Band bottom of a body-centred tetragonal array of quantum dots with space group I4/mmm

A particle in the infinite continuum has H = −∇²/(4π²) + V. The cell is spanned by perpendicular vectors of lengths 1, 1 and 1.5, with the extra translation (1/2, 1/2, 1/2). With centres in fractional coordinates, V = −1 in a ball of radius 0.26 centred at (0, 0, 0); V = −1 in balls of radius 0.13 centred at (1/4, 1/4, 1/4), (1/4, 1/4, 3/4), (1/4, 3/4, 1/4) and (1/4, 3/4, 3/4); and V = 0 elsewhere. Bound its least energy E₀.

Bounds are rounded outwards (lower ones down, upper ones up), and each term in a sum's upper bound is rounded up. Percentage widths come from the printed numbers.

The balls fill f = 2×(4π/3)×0.26³/1.5 ≈ 0.098163 and 8×(4π/3)×0.13³/1.5 ≈ 0.049081 of the cell. So ⟨V⟩ ≈ −0.147244, its variance is σ² ≈ 0.12556, and −1 ≤ E₀ ≤ −0.1472. Wave vectors are listed in the reciprocal basis, so exp(2πi G·r) is periodic for integers G = (h, j, l) with h + j + l even, and |G|² = h² + j² + (4/9)l². The ground state is periodic, and every wave but the constant has kinetic energy t = |G|² ≥ 13/9. Temple's bound is ⟨V⟩ − σ²/(13/9 − 1 − ⟨V⟩) ≥ −0.360. Capping all those t at 13/9 lowers H to 13/9 + V minus 13/9 times the projector on the constant. So E is a lower bound if 13/9 + V − E is positive, with harmonic mean at least 13/9. At E = −0.2898 that mean is 1/(0.098163/(13/9 − 0.7102) + 0.049081/(13/9 − 0.7102) + 0.852756/(13/9 + 0.2898)) ≈ 1.44456.

The Fourier coefficients are V(G) = Σ V f F S, where F = 3(sin x − x cos x)/x³ at x = 2π|G| × radius, and S is the mean of exp(−2πi G·r) over the centres. Let w sum |V(G)|² over a set of equivalent G, so that by Parseval the w total σ². Off the constant, H ≥ t − 1, so by the Schur complement any E below 4/9 with Σ w/(t − 1 − E) ≤ ⟨V⟩ − E is a lower bound. Try E = −0.2232, with F and w calculated from unrounded values:

G | count | t | x | F | S | w | w/(t − 0.7768) ≤
(1, 0, 1) | 8 | 13/9 | 1.96, 0.98 | 0.664, 0.907 | 1, 0 | 0.0339834 | 0.05091
(0, 0, 2) | 2 | 16/9 | 2.18, 1.09 | 0.599, 0.886 | 1, −1 | 0.000470 | 0.00047
(1, 1, 0) | 4 | 2 | 2.31, 1.16 | 0.559, 0.873 | 1, 0 | 0.01202 | 0.00983
(1, 1, 2) | 8 | 34/9 | 3.18, 1.59 | 0.294, 0.770 | 1, 0 | 0.006674 | 0.00223
(2, 0, 0) | 4 | 4 | 3.27, 1.63 | 0.268, 0.757 | 1, −1 | 0.000472 | 0.00015
(1, 0, 3) | 8 | 5 | 3.65, 1.83 | 0.166, 0.704 | 1, 0 | 0.00212 | 0.00051
(2, 1, 1) | 16 | 49/9 | 3.81, 1.91 | 0.128, 0.681 | 1, 0 | 0.00253 | 0.00055
(2, 0, 2) | 8 | 52/9 | 3.93, 1.96 | 0.103, 0.664 | 1, 1 | 0.01456 | 0.00292

The remaining 0.05273, or 42% of σ², has t ≥ 64/9 and adds at most 0.00833. The total, 0.07590, is under ⟨V⟩ − E ≥ 0.07595, so E₀ ≥ −0.2232, which beats −0.2898.

Now keep all waves below t = Λ, and write [g] for a function's matrix in them. Schur's bound subtracts ([V²] − [V]²)/(Λ − 1 − E) from [V]. Capping the kinetic energy at Λ replaces [V] by [1/(Λ + V − E)]⁻¹ − Λ + E, since a positive g is at least [1/g]⁻¹. Either way, E is a lower bound if t plus that matrix has no eigenvalue below E.

waves | Λ | Ritz (upper) | Schur | capped | width/(⟨V⟩ − E₀) | time
1 | 13/9 | −0.14 | −0.32 | −0.29 | 292% | 3 ms
15 | 34/9 | −0.185 | −0.222 | −0.217 | 62% | 4 ms
59 | 64/9 | −0.1952 | −0.2052 | −0.2047 | 19% | 8 ms
153 | 121/9 | −0.1976 | −0.2009 | −0.2008 | 6.2% | 31 ms
379 | 229/9 | −0.1984 | −0.1996 | −0.1996 | 2.3% | 0.2 s
975 | 421/9 | −0.19858 | −0.19908 | −0.19908 | 0.97% | 2.7 s

So −0.19908 ≤ E₀ ≤ −0.19858. The table's percentages take ⟨V⟩ − E₀ as 0.051336. From 153 waves on, the width falls about as Λ^−1.5. The Ritz state has kinetic energy 0.068, and 21% and 5.2% of its weight in the two sets of balls, which fill 9.8% and 4.9%.

Second-order perturbation theory has Σw/t ≈ 0.02353 + 0.00026 + 0.00601 + 0.00177 + 0.00012 + 0.00042 + 0.00046 + 0.00252, plus at most 0.00742. Its energy, in [−0.1898, −0.1823], is provably too high.

At other strengths:

V scaled by | ⟨V⟩ | capped, one wave | E₀ from 379 waves
−1 | 0.1472 | 0.0903 | [0.11686, 0.11755]
0.25 | −0.0368 | −0.0430 | [−0.03941, −0.03934]
1 | −0.1472 | −0.2898 | [−0.1996, −0.1984]
4 | −0.5890 | −2.8537 | [−1.982, −1.963]